Three strictly correlated electrons in a dot of 13 squares

In the continuous plane, the density ρ is constant on unit squares, listed with their lowest corners: A (0,0) 0.2, B (1,0) 0.35, C (2,0) 0.5, D (1,1) 0.25, E (0,2) 0.15, F (1,2) 0.25, G (0,3) 0.15, H (1,3) 0.2, J (2,3) 0.3, K (1,4) 0.15, L (2,4) 0.25, M (1,5) 0.15, P (1,6) 0.1. Pairs at distance d repel with w = 1/d. V is the least mean repulsion of any plan, a joint distribution of the 3 positions with density ρ.

Bounds on V are rounded outwards (lower ones down, upper ones up). Gaps come from the printed numbers.

With ∫rρ = (5.05, 7.45) and ∫r²ρ = 38.60, the mean d² of a pair is at most (38.60 − 81.01/3) ≈ 11.6, which would need a fixed centre of mass. As w is falling and convex in d², V ≥ 0.880.

A plan on cell centres becomes a continuous one, with the same distances, when all particles slide together across their cells. This one gives V ≤ 1.104:
probability | cells | d² | repulsion, rounded
0.2 | ACH | 4, 10, 10 | 0.500 + 0.316 + 0.316 = 1.132
0.1 | BFL | 4, 17, 5 | 0.500 + 0.243 + 0.447 = 1.190
0.1 | BFM | 4, 25, 9 | 0.500 + 0.200 + 0.333 = 1.033
0.15 | BGJ | 10, 10, 4 | 0.316 + 0.316 + 0.500 = 1.132
0.1 | CDK | 2, 17, 9 | 0.707 + 0.243 + 0.333 = 1.283
0.15 | CEL | 8, 16, 8 | 0.354 + 0.250 + 0.354 = 0.958
0.05 | CFK | 5, 17, 4 | 0.447 + 0.243 + 0.500 = 1.190
0.05 | DJM | 5, 16, 5 | 0.447 + 0.250 + 0.447 = 1.144
0.1 | DJP | 5, 25, 10 | 0.447 + 0.200 + 0.316 = 0.963

For a lower bound, take any plan and round each coordinate up or down at random, independently and without bias, to a mesh of spacing h. That adds a variance of h²/6 on average, so if w″ ≤ κ the repulsion rises by at most κh²/6 for each pair and axis, or κh² in all. Lowering 1/d to (3c² − d²)/(2c³) for d < c makes κ = 2/c³. Whatever the plan, each cell's weight goes equally to its corners, giving node occupations m. So for any potential u on the nodes, the rounded plan costs at least the mesh bound, Σmu + min(repulsion − Σu), minimized over all their configurations. For h = 1 and c = 2.8, with an optimal u rounded:
y = 0, x = 0, 1, 2, 3: m = 0.05, 0.1375, 0.2125, 0.125; u = 0.184, 0.262, 0.272, 0.226
y = 1, x = 0, 1, 2, 3: m = 0.05, 0.2, 0.275, 0.125; u = 0.259, 0.4, 0.416, 0.334
y = 2, x = 0, 1, 2: m = 0.0375, 0.1625, 0.125; u = 0.313, 0.451, 0.471
y = 3, x = 0, 1, 2, 3: m = 0.075, 0.1875, 0.1875, 0.075; u = 0.305, 0.45, 0.475, 0.369
y = 4, x = 0, 1, 2, 3: m = 0.0375, 0.125, 0.225, 0.1375; u = 0.25, 0.363, 0.379, 0.303
y = 5, x = 1, 2, 3: m = 0.075, 0.1375, 0.0625; u = 0.229, 0.234, 0.187
y = 6, x = 1, 2: m = 0.0625, 0.0625; u = 0.106, 0.11
y = 7, x = 1, 2: m = 0.025, 0.025; u = 0, 0.005
Rounded down, Σmu is 1.0046 and the minimum is −0.0452, with particles at (3, 0), (1, 2) and (2, 5).

Finer meshes, with upper bounds from sliding plans across cells of side h (the best of which stands for V in gap/V), give
h | nodes | c | mesh bound | κh², rounded up | V ≥ | V ≤ | gap/V | time
1 | 26 | 2.8 | 0.959 | 0.092 | 0.867 | 1.104 | 23% | 0.03 s
1/2 | 77 | 2.5 | 1.004 | 0.032 | 0.972 | 1.046 | 7.2% | 0.1 s
1/3 | 154 | 2.4 | 1.015 | 0.017 | 0.998 | 1.037 | 3.8% | 0.5 s
1/4 | 257 | 2.3 | 1.0215 | 0.0103 | 1.0112 | 1.0345 | 2.3% | 2 s
1/6 | 541 | 2.2 | 1.0261 | 0.0053 | 1.0208 | 1.0323 | 1.1% | 16 s

Averages over the finest plan (uncertified):
one electron in | the others' centre | nearest neighbour
A, around (0.5, 0.5) | (2.0, 2.6) | 2.3
B, around (1.5, 0.5) | (1.7, 4.0) | 2.6
C, around (2.5, 0.5) | (1.4, 3.0) | 2.4
D, around (1.5, 1.5) | (1.8, 2.9) | 2.2
E, around (0.5, 2.5) | (2.4, 2.3) | 2.6
F, around (1.5, 2.5) | (1.8, 2.7) | 2.4
G, around (0.5, 3.5) | (2.2, 2.2) | 2.4
H, around (1.5, 3.5) | (1.7, 1.8) | 2.7
J, around (2.5, 3.5) | (1.1, 2.2) | 2.5
K, around (1.5, 4.5) | (1.7, 1.0) | 2.7
L, around (2.5, 4.5) | (1.6, 1.4) | 2.6
M, around (1.5, 5.5) | (1.6, 1.6) | 2.8
P, around (1.5, 6.5) | (1.7, 2.1) | 3.3